Weighted clusters for the spin-1/2 Heisenberg model on a four-coordinated hexagonal net, J = (−1, 1)

Spins 1/2 sit on an infinite four-coordinated hexagonal net. Its 3D cell has six sites (A1 to A6), and A4(0,0,1) is A4 shifted by (0,0,1) cells. Each cell's twelve bonds form two symmetry classes:
class 1, J₁ = −1: A1–A5, A1–A6, A2–A3, A2–A4, A3–A4(0,0,1), A5–A6(0,0,−1) (making chains)
class 2, J₂ = 1: A1–A2, A1–A4(0,−1,1), A2–A6(−1,0,−1), A3–A5, A3–A6(0,1,0), A4–A5(−1,0,0) (making chains)
H = Σ J Sᵢ·Sⱼ counts each bond once, with ħ = 1. Bound the ground-state energy per site, e.

Bounds are rounded outwards (lower ones down, upper ones up). Unless stated otherwise, gaps and percentages come from the printed numbers.

Let c₁, c₂ be the means of ⟨S·S⟩ over each class. Then e = −c₁ + c₂. Adding angular momenta shows −c₁ ≥ −1/4 on a bond and 2c₂ ≥ −1 on a two-arm star (A1, A2, A4(0,−1,1)). Multiplying by 1 and 0.5 and summing gives e ≥ −0.7500.

Any state bounds e from above. These repeat a unit along the given cell vectors, perhaps with commuting or disjoint gates on top, so that interval arithmetic can evaluate them on the infinite lattice.
optimized unit | repeated by | e ≤
six unentangled spins | (1,0,0) (0,1,0) (0,0,1) | −0.5 + 10⁻⁶
six spins with 12 commuting gates exp(−iθSᶻSᶻ), one a bond, in local axes | (1,0,0) (0,1,0) (0,0,1) | −0.5776
two 12-site clusters | (1,1,−2) (1,0,1) (0,1,1) | −0.5738
two 12-site clusters joined by two 4-site and one 3-site gate | (1,2,0) (1,1,−2) (1,0,0) | −0.5810

For Anderson's cluster bound, spread one cell's total couplings, −6 for c₁ and 6 for c₂, over the matching terms in a cluster, to make an operator W. Averaged over its symmetry copies, ⟨W⟩ = 6e in the ground state, so e ≥ λ/6 for its lowest eigenvalue λ. The weights can be tuned, and other terms added with weights that cancel over equivalent places, since neither changes that average. These are six of 48 clusters tried with tuned weights, each the best trade-off of bound and simplicity in its size range, except IV, picked as a weaker contrast:
I, a class-1 bond with four of its six neighbours: A1, A5, A2, A3, A4(1,0,0), A4(0,−1,1)
II, a class-1 bond with four of its six neighbours and two further sites: A1, A5, A2, A3, A4(1,0,0), A4(0,−1,1), A2(1,0,0), A3(0,−1,0)
III, A1 with its four neighbours and six further sites: A1, A5, A6, A2, A4(0,−1,1), A3, A3(0,−1,0), A4(1,0,0), A2(1,0,1), A6(−1,0,−1), A5(−1,−1,1)
IV, a square with its eight neighbours: A1, A2, A3, A5, A4, A6, A4(0,0,1), A6(0,0,−1), A4(1,0,0), A6(0,1,0), A4(0,−1,1), A6(−1,0,−1)
V, A1 with its four neighbours and eight further sites: A1, A5, A6, A2, A4(0,−1,1), A3, A3(0,−1,0), A4(1,0,0), A2(1,0,1), A4, A2(0,−1,1), A6(−1,0,−1), A5(−1,−1,1)
VI, a square with its eight neighbours and four further sites: A1, A2, A3, A5, A4, A6, A4(0,0,1), A6(0,0,−1), A4(1,0,0), A6(0,1,0), A4(0,−1,1), A6(−1,0,−1), A1(0,1,0), A2(1,0,0), A3(0,−1,0), A5(−1,0,0)

The table has certified lower bounds on e, with the number of free weights in brackets. The gap is from a row's best bound to the best trial state's energy, relative to that energy's magnitude, 0.5810.
cluster | sites | bonds by class | equal weights | tuned weights | added pair terms | added four-site terms | gap | seconds
I | 6 | 2+4 | −0.6743 | −0.6640 (2) | none free | none free | 14% | <0.1
II | 8 | 4+4 | −0.6737 | −0.6591 (3) | −0.6486 (5) | −0.6480 (11) | 12% | 0.3
III | 11 | 4+8 | −0.6700 | −0.6404 (4) | −0.6352 (11) | −0.6346 (53) | 9.2% | 3
IV | 12 | 6+6 | −0.6751 | −0.6447 (2) | −0.6400 (4) | −0.6398 (10) | 10% | 0.5
V | 13 | 6+8 | −0.6612 | −0.6328 (5) | −0.6249 (17) | not run | 7.6% | 1
VI | 16 | 10+10 | −0.7306 | −0.6391 (4) | −0.6306 (9) | not run | 8.5% | 22
On V, tuned weights close 35% of the gap from −0.6612 and added pair terms 9.9%. The 13 sites of V beat the 16 of VI by 0.0057.

Number the sites of V from 1 to 13. Each row's terms share its weight evenly.
for | terms | equal weight | mean in a ground state of that W | tuned weight
c₁ | 1–2, 1–3 | −2 | 0.193 | −4.7
c₁ | 4–6, 5–7 | −2 | 0.215 | −0.2
c₁ | 4–10, 5–11 | −2 | 0.227 | −1.1
c₂ | 1–4, 1–5 | 1.5 | −0.337 | 3.4
c₂ | 2–6, 3–7 | 1.5 | −0.427 | 0.8
c₂ | 2–8, 3–9 | 1.5 | −0.518 | 0.8
c₂ | 4–12, 5–13 | 1.5 | −0.517 | 1
Equal weights let c₂ be −0.518 on 2–8 but −0.337 on the equivalent 1–4. Tuning gives these two terms the weights 0.40 and 1.7, and both means become −0.421 in a mixture of the tuned W's lowest states. For total Sᶻ = 1/2, 3/2, 5/2, 7/2, 9/2, W's lowest levels are −3.7966, −3.7966, −3.6341, −3.3462, −2.7415, and no other sector goes below the least of them. With these rounded weights, interval Cholesky factorization proves W ≥ −3.7966, so e ≥ −0.6328.

That optimum still tells apart operators that the lattice makes equivalent. Added terms equalize the sets (a), (b) and (c) in turn, each the best of up to four tried, using six of the twelve further free weights.
set | added terms | mean just before its turn | weight
(a) | S·S on 1–6, 1–7 | −0.240 | 0.3
(a) | S·S on 2–4, 3–5 | −0.256 | 0
(a) | S·S on 10–12, 11–13 | −0.356 | −0.3
(b) | S·S on 2–3 | 0.200 | −0.5
(b) | S·S on 6–10, 7–11 | 0.236 | 0.5
(c) | S·S on 1–8, 1–9 | −0.230 | 0.1
(c) | S·S on 1–10, 1–11 | −0.228 | 0.4
(c) | S·S on 2–5, 3–4 | −0.242 | −0.3
(c) | S·S on 6–12, 7–13 | −0.274 | −0.2
The seven earlier weights are now −4, −0.4, −1.6, 3.6, 0.7, 0.8, 0.9. With this rounding, W ≥ −3.7578, so e ≥ −0.6263, a gain of 0.0065. With unrounded weights, the three steps bring 63%, 23% and 14% of the gain. The table's −0.6249 comes from a separate certificate, with all 17 free weights tuned to seven decimals.

The best lower bound is the table's entry for V with added pair terms, whose certificate isn't printed. So −0.6249 ≤ e ≤ −0.5810, which is 0.0810 to 0.1249 below the unentangled state's −0.5. Quantum Monte Carlo on 1296 sites at temperature 1/40 gives an uncertified −0.5932 ± 0.0001, 72% of the way from the lower bound to the upper.
uncertified mean | optimum of cluster V | best trial state | difference × coefficient in e
c₁ | 0.2114 | 0.2006 | 0.0108
c₂ | −0.4134 | −0.3804 | 0.0330
The last column adds up to 0.0438, which differs from cluster V's gap of 0.0439 owing to rounding.

Retuning cluster V, without added terms, at other values of J₂ gives these bounds, beside its uncertified means:
J₂ | e ≥ | c₁ | c₂
0.25 | −0.3350 | 0.24 | −0.36
0.5 | −0.4293 | 0.23 | −0.39
0.75 | −0.5291 | 0.22 | −0.41
1.25 | −0.7392 | 0.20 | −0.43
1.5 | −0.8476 | 0.19 | −0.44
2 | −1.0685 | 0.18 | −0.45
Used as a trial state at another J₂, the original ground state has energy e + (c₂)(J₂ − 1), which can't be below that row's bound. Since e ≤ −0.5810, J₂ = 2 gives c₂ ≥ (−1.0685 + 0.5810)/1 ≥ −0.488 and J₂ = 0.25 gives c₂ ≤ (−0.3350 + 0.5810)/(−0.75) ≤ −0.328.